A rank-one comparison for the transverse-field Ising model on a graph of five sites and seven bonds

Each site has a spin ½ with Pauli matrices X, Y, Z, and a string is a product of these. Enclose the lowest eigenvalue E₀ of
  (a) H = Z₁Z₂ + Z₁Z₃ + Z₁Z₄ + 2Z₂Z₅ + 2Z₃Z₄ + 2Z₃Z₅ + 2Z₄Z₅ − 4X₁ − 4X₂ − 3X₃ − 3X₄ − 4X₅
  (b) H = Z₁Z₂ + Z₁Z₃ + Z₁Z₄ + Z₂Z₅ + Z₃Z₄ + Z₃Z₅ + Z₄Z₅ − 2X₁ − 2X₂ − 2X₃ − 2X₄ − 2X₅
  (c) H = 2Z₁Z₂ + Z₁Z₃ + Z₁Z₄ + 2Z₂Z₅ + 2Z₃Z₄ + Z₃Z₅ + Z₄Z₅ − 2X₁ − 3X₂ − 2X₃ − 2X₄ − 2X₅

Bounds, including intermediate ones, are rounded outwards (lower ones down, upper ones up). Percentages come from the rounded numbers as printed.

(a) Write H = T + V, with T the field. Flipping all spins changes neither. In the Z basis and in binary order from all up, with the first spin kept up, V = 11, −1, 1, −3, 1, −3, −1, 3, 5, 1, −5, −1, −5, −1, −7, 5. Adding the two minima gives E₀ ≥ −18 − 7 = −25.

By Perron–Frobenius the ground state is even under that flip, and an even excitation of T's ground state φ reverses at least two X's. In the even sector, T's lowest level is −18 and its next is Δ = 2(3 + 3) = 12 higher, so there T ≥ −6 − 12|φ⟩⟨φ|. With D = V + 13.36, this gives H + 19.36 ≥ D − Δ|φ⟩⟨φ|. As D is positive, the right side is nonnegative just when ⟨φ|D⁻¹|φ⟩ ≤ 1/Δ, and φ weights all configurations equally. Counting equal values of V together, 16⟨φ|D⁻¹|φ⟩ is
  1/6.36 + 2/8.36 + 2/10.36 + 4/12.36 + 3/14.36 + 1/16.36 + 2/18.36 + 1/24.36 ≤ 1.3332 ≤ 16/12,
which proves E₀ ≥ −19.36.

For an upper bound, start from the state with X₁ = X₂ = X₃ = X₄ = X₅ = 1. With c = cos θ and s = sin θ, U = exp(iθG/2) has U†PU = cP + i·sPG if P anticommutes with G. Apply U in turn for
  G = Y₃Z₄, c₁ = 24/25, s₁ = −7/25
  G = Y₂Z₅, c₂ = 24/25, s₂ = −7/25
  G = Y₄Z₅, c₃ = 24/25, s₃ = −7/25
Only products of the fixed strings have nonzero means in the starting state, so ⟨Z₁Z₂⟩ = ⟨Z₁Z₃⟩ = ⟨Z₁Z₄⟩ = ⟨Z₃Z₅⟩ = 0, ⟨Z₂Z₅⟩ = s₂ = −7/25, ⟨Z₃Z₄⟩ = s₁c₃ = −168/625, ⟨Z₄Z₅⟩ = c₁s₃ = −168/625, ⟨X₁⟩ = 1, ⟨X₂⟩ = c₂ = 24/25, ⟨X₃⟩ = c₁ = 24/25, ⟨X₄⟩ = c₁c₃ = 576/625, ⟨X₅⟩ = c₂c₃ = 576/625. This gives ⟨H⟩ = 2·(−7/25) + 2·(−168/625) + 2·(−168/625) − 4 − 4·(24/25) − 3·(24/25) − 3·(576/625) − 4·(576/625) = −18.8064.

Hence −19.36 ≤ E₀ ≤ −18.8064, a gap of 69% of the trial energy's depth below the lowest level of the field alone (at −18). Numerically (uncertified) E₀ ≈ −19.1251, so the upper bound has 58% of the slack.

(b) Now V = 7, 1, 1, −1, 1, −1, −1, 1, 3, 1, −3, −1, −3, −1, −5, 1. Adding the two minima gives E₀ ≥ −10 − 5 = −15.

In the even sector, T's lowest level is −10 and its next is Δ = 2(2 + 2) = 8 higher, so there T ≥ −2 − 8|φ⟩⟨φ|. With D = V + 8.84, this gives H + 10.84 ≥ D − Δ|φ⟩⟨φ|. Then 16⟨φ|D⁻¹|φ⟩ is
  1/3.84 + 2/5.84 + 5/7.84 + 6/9.84 + 1/11.84 + 1/15.84 ≤ 1.9980 ≤ 16/8,
which proves E₀ ≥ −10.84.

For an upper bound, start from the state with X₁ = X₂ = X₃ = X₄ = X₅ = 1. Apply U in turn for
  G = Y₃Z₅, c₁ = 24/25, s₁ = −7/25
  G = Y₂Z₅, c₂ = 24/25, s₂ = −7/25
  G = Y₁Z₂, c₃ = 24/25, s₃ = −7/25
  G = Z₁Y₄, c₄ = 24/25, s₄ = −7/25
Then ⟨Z₁Z₂⟩ = s₃ = −7/25, ⟨Z₁Z₃⟩ = s₁s₂s₃ = −343/15625, ⟨Z₁Z₄⟩ = s₄ = −7/25, ⟨Z₂Z₅⟩ = s₂ = −7/25, ⟨Z₃Z₄⟩ = s₁s₂s₃s₄ = 2401/390625, ⟨Z₃Z₅⟩ = s₁ = −7/25, ⟨Z₄Z₅⟩ = s₂s₃s₄ = −343/15625, ⟨X₁⟩ = c₃c₄ = 576/625, ⟨X₂⟩ = c₂c₃ = 576/625, ⟨X₃⟩ = c₁ = 24/25, ⟨X₄⟩ = c₄ = 24/25, ⟨X₅⟩ = c₁c₂ = 576/625. This gives ⟨H⟩ = −7/25 − 343/15625 − 7/25 − 7/25 + 2401/390625 − 7/25 − 343/15625 − 2·(576/625) − 2·(576/625) − 2·(24/25) − 2·(24/25) − 2·(576/625) ≤ −10.5273.

Hence −10.84 ≤ E₀ ≤ −10.5273, a gap of 59% of the trial energy's depth below the lowest level of the field alone (at −10). Numerically E₀ ≈ −10.8026, so the upper bound has 88% of the slack.

(c) Now V = 10, 2, 2, −2, 2, −2, 2, 2, 2, 2, −6, −2, −6, −2, −6, 2. Adding the two minima gives E₀ ≥ −11 − 6 = −17.

In the even sector, T's lowest level is −11 and its next is Δ = 2(2 + 2) = 8 higher, so there T ≥ −3 − 8|φ⟩⟨φ|. With D = V + 9.9, this gives H + 12.9 ≥ D − Δ|φ⟩⟨φ|. Then 16⟨φ|D⁻¹|φ⟩ is
  3/3.9 + 4/7.9 + 8/11.9 + 1/19.9 ≤ 1.9981 ≤ 16/8,
which proves E₀ ≥ −12.9.

For an upper bound, take these blocks side by side (unnormalized, with Z = 1 on ↑):
  2|↑↑↑⟩ + 3|↑↑↓⟩ + 5|↑↓↑⟩ + 3|↑↓↓⟩ + 3|↓↑↑⟩ + 5|↓↑↓⟩ + 3|↓↓↑⟩ + 2|↓↓↓⟩ on sites 1, 2 and 5, with ⟨X₁⟩ = ⟨X₅⟩ = 42/47, ⟨Z₁⟩ = ⟨Z₅⟩ = 0, ⟨X₂⟩ = 38/47, ⟨Z₁Z₂⟩ = ⟨Z₂Z₅⟩ = −21/47
  2|↑↑⟩ + 3|↑↓⟩ + 3|↓↑⟩ + 2|↓↓⟩ on sites 3 and 4, with ⟨X₃⟩ = ⟨X₄⟩ = 12/13, ⟨Z₃⟩ = ⟨Z₄⟩ = 0, ⟨Z₃Z₄⟩ = −5/13
A term's mean is the product of its parts' means in the blocks. This gives ⟨H⟩ = 2·(−21/47) + 2·(−21/47) + 2·(−5/13) − 2·(42/47) − 3·(38/47) − 2·(12/13) − 2·(12/13) − 2·(42/47) = −7484/611 ≤ −12.2487.

Hence −12.9 ≤ E₀ ≤ −12.2487, a gap of 52% of the trial energy's depth below the lowest level of the field alone (at −11). Numerically E₀ ≈ −12.6133, so the upper bound has 56% of the slack.